Three-spin clusters in a Heisenberg magnet on an open chain of nine sites

Site i has spin sᵢ and spin vector Sᵢ (ħ = 1). Enclose the lowest eigenvalue E₀ of
  (a) H = S₁·S₂ + 4S₂·S₃ + 2S₃·S₄ + 2S₄·S₅ + 2S₅·S₆ + 2S₆·S₇ + 4S₇·S₈ + S₈·S₉, with all spins 1/2
  (b) H = S₁·S₂ + 4S₂·S₃ + 2S₃·S₄ + S₄·S₅ + 2S₅·S₆ + S₆·S₇ + S₇·S₈ + 2S₈·S₉, with all spins 1/2
  (c) H = S₁·S₂ + S₂·S₃ + S₃·S₄ + S₄·S₅ + S₅·S₆ + S₆·S₇ + S₇·S₈ + S₈·S₉, with all spins 1/2

Bounds are rounded outwards (lower ones down, upper ones up). Percentages come from the rounded numbers as printed.

(a) Giving each term its own lowest eigenvalue, E₀ ≥ −27/2. On the doublets of three spins ½, the swaps 2Sᵢ·Sⱼ + ½ act as reflections in mirrors 60° apart. So a cluster with couplings u, v, w has the levels −(u + v + w)/4 ± R/2, with R² = u² + v² + w² − uv − uw − vw, and a quartet at (u + v + w)/4. Split H into these parts:
  S₁·S₂ + (4/3)S₂·S₃ has R² = 1 + 16/9 − 4/3 = 13/9, minimum −7/12 − √13/6
  (8/3)S₂·S₃ + 2S₃·S₄ has R² = 64/9 + 4 − 16/3 = 52/9, minimum −7/6 − √13/3
  2S₄·S₅ + 2S₅·S₆ has R² = 4 + 4 − 4 = 4, minimum −2
  2S₆·S₇ + (8/3)S₇·S₈ has R² = 4 + 64/9 − 16/3 = 52/9, minimum −7/6 − √13/3
  (4/3)S₇·S₈ + S₈·S₉ has R² = 16/9 + 1 − 4/3 = 13/9, minimum −7/12 − √13/6
The shared terms add up: 4/3 + 8/3 = 4 for S₂·S₃; 8/3 + 4/3 = 4 for S₇·S₈. So E₀ ≥ −11/2 − √13 ≥ −9.1056.

For an upper bound, take 2a − 2b − 2c + d, where a = (1,4)(2,3)(5,6)(7,8), b = (1,2)(3,4)(5,6)(7,8), c = (1,6)(2,3)(4,5)(7,8), d = (1,8)(2,3)(4,5)(6,7) are products of singlets (↑↓ − ↓↑)/√2, with the free spin up. Between two of them, Sᵢ·Sⱼ is −3/4 or 3/4 times the overlap if their bonds link i to j in an odd or even number of steps, and otherwise 0. So
  ⟨a|H|a⟩ = (3/4)(−4 − 2 − 4) = −15/2
  ⟨a|b⟩ = −1/2, ⟨a|H|b⟩ = (−3/8)(−1 − 4 − 2 − 2 − 4) = 39/8
  ⟨a|c⟩ = −1/2, ⟨a|H|c⟩ = (−3/8)(−4 − 2 − 2 − 4) = 9/2
  ⟨a|d⟩ = 1/4, ⟨a|H|d⟩ = (3/16)(−4 − 2 − 2 − 2 − 4) = −21/8
  ⟨b|H|b⟩ = (3/4)(−1 − 2 − 2 − 4) = −27/4
  ⟨b|c⟩ = 1/4, ⟨b|H|c⟩ = (3/16)(−1 − 4 − 2 − 2 − 2 − 4) = −45/16
  ⟨b|d⟩ = −1/8, ⟨b|H|d⟩ = (−3/32)(−1 − 4 − 2 − 2 − 2 − 2 − 4) = 51/32
  ⟨c|H|c⟩ = (3/4)(−4 − 2 − 4) = −15/2
  ⟨c|d⟩ = −1/2, ⟨c|H|d⟩ = (−3/8)(−4 − 2 − 2 − 4) = 9/2
  ⟨d|H|d⟩ = (3/4)(−4 − 2 − 2) = −6
and ⟨H⟩ = [4·(−15/2) − 8·(39/8) − 8·(9/2) + 4·(−21/8) + 4·(−27/4) + 8·(−45/16) − 4·(51/32) + 4·(−15/2) − 4·(9/2) − 6]/[4 − 8·(−1/2) − 8·(−1/2) + 4·(1/4) + 4 + 8·(1/4) − 4·(−1/8) + 4 − 4·(−1/2) + 1] = −1803/212 ≤ −8.5047.

Hence −9.1056 ≤ E₀ ≤ −8.5047, a gap of 7.1% of the trial energy's depth below the spectrum's mean (at 0). Numerically (uncertified) E₀ ≈ −8.7096, so the lower bound has 66% of the slack.

(b) Term by term, E₀ ≥ −21/2. Split H into these parts:
  S₁·S₂ + (4/3)S₂·S₃ has R² = 13/9, minimum −7/12 − √13/6
  (8/3)S₂·S₃ + 2S₃·S₄ has R² = 52/9, minimum −7/6 − √13/3
  S₄·S₅ + S₅·S₆ has R² = 1 + 1 − 1 = 1, minimum −1
  S₅·S₆ + S₆·S₇ has R² = 1, minimum −1
  S₇·S₈ + 2S₈·S₉ has R² = 1 + 4 − 2 = 3, minimum −3/4 − √3/2
Here 4/3 + 8/3 = 4 for S₂·S₃; 1 + 1 = 2 for S₅·S₆. So E₀ ≥ −9/2 − √3/2 − √13/2 ≥ −7.1689.

For an upper bound, take 3a − 2b + 2c, where a = (1,4)(2,3)(5,6)(8,9), b = (1,2)(3,4)(5,6)(8,9), c = (2,3)(4,5)(6,7)(8,9). So
  ⟨a|H|a⟩ = (3/4)(−4 − 2 − 2) = −6
  ⟨a|b⟩ = −1/2, ⟨a|H|b⟩ = (−3/8)(−1 − 4 − 2 − 2 − 2) = 33/8
  ⟨a|c⟩ = 1/4, ⟨a|H|c⟩ = (3/16)(−4 − 1 − 2 − 1 − 2) = −15/8
  ⟨b|H|b⟩ = (3/4)(−1 − 2 − 2 − 2) = −21/4
  ⟨b|c⟩ = −1/8, ⟨b|H|c⟩ = (−3/32)(−1 − 4 − 2 − 1 − 2 − 1 − 2) = 39/32
  ⟨c|H|c⟩ = (3/4)(−4 − 1 − 1 − 2) = −6
and ⟨H⟩ = [9·(−6) − 12·(33/8) + 12·(−15/8) + 4·(−21/4) − 8·(39/32) + 4·(−6)]/[9 − 12·(−1/2) + 12·(1/4) + 4 − 8·(−1/8) + 4] = −241/36 ≤ −6.6944.

Hence −7.1689 ≤ E₀ ≤ −6.6944, a gap of 7.1% of the trial energy's depth below the spectrum's mean (at 0). Numerically E₀ ≈ −6.9235, so the lower bound has 52% of the slack.

(c) Term by term, E₀ ≥ −6. Split H into these parts:
  S₁·S₂ + S₂·S₃ has R² = 1, minimum −1
  S₃·S₄ + S₄·S₅ has R² = 1, minimum −1
  S₅·S₆ + S₆·S₇ has R² = 1, minimum −1
  S₇·S₈ + S₈·S₉ has R² = 1, minimum −1
So E₀ ≥ −4.

For an upper bound, take a + b + c − d, where a = (1,2)(3,4)(5,6)(7,8), b = (1,2)(3,4)(6,7)(8,9), c = (2,3)(4,5)(6,7)(8,9), d = (1,2)(3,4)(5,6)(8,9). So
  ⟨a|H|a⟩ = (3/4)(−1 − 1 − 1 − 1) = −3
  ⟨a|b⟩ = 1/4, ⟨a|H|b⟩ = (3/16)(−1 − 1 − 1 − 1 − 1 − 1) = −9/8
  ⟨a|c⟩ = 1/16, ⟨a|H|c⟩ = (3/64)(−1 − 1 − 1 − 1 − 1 − 1 − 1 − 1) = −3/8
  ⟨a|d⟩ = −1/2, ⟨a|H|d⟩ = (−3/8)(−1 − 1 − 1 − 1 − 1) = 15/8
  ⟨b|H|b⟩ = (3/4)(−1 − 1 − 1 − 1) = −3
  ⟨b|c⟩ = 1/4, ⟨b|H|c⟩ = (3/16)(−1 − 1 − 1 − 1 − 1 − 1) = −9/8
  ⟨b|d⟩ = −1/2, ⟨b|H|d⟩ = (−3/8)(−1 − 1 − 1 − 1 − 1) = 15/8
  ⟨c|H|c⟩ = (3/4)(−1 − 1 − 1 − 1) = −3
  ⟨c|d⟩ = −1/8, ⟨c|H|d⟩ = (−3/32)(−1 − 1 − 1 − 1 − 1 − 1 − 1) = 21/32
  ⟨d|H|d⟩ = (3/4)(−1 − 1 − 1 − 1) = −3
and ⟨H⟩ = [−3 + 2·(−9/8) + 2·(−3/8) − 2·(15/8) − 3 + 2·(−9/8) − 2·(15/8) − 3 − 2·(21/32) − 3]/[1 + 2·(1/4) + 2·(1/16) − 2·(−1/2) + 1 + 2·(1/4) − 2·(−1/2) + 1 − 2·(−1/8) + 1] = −417/118 ≤ −3.5338.

Hence −4 ≤ E₀ ≤ −3.5338, a gap of 13% of the trial energy's depth below the spectrum's mean (at 0). Numerically E₀ ≈ −3.7363, so the lower bound has 57% of the slack.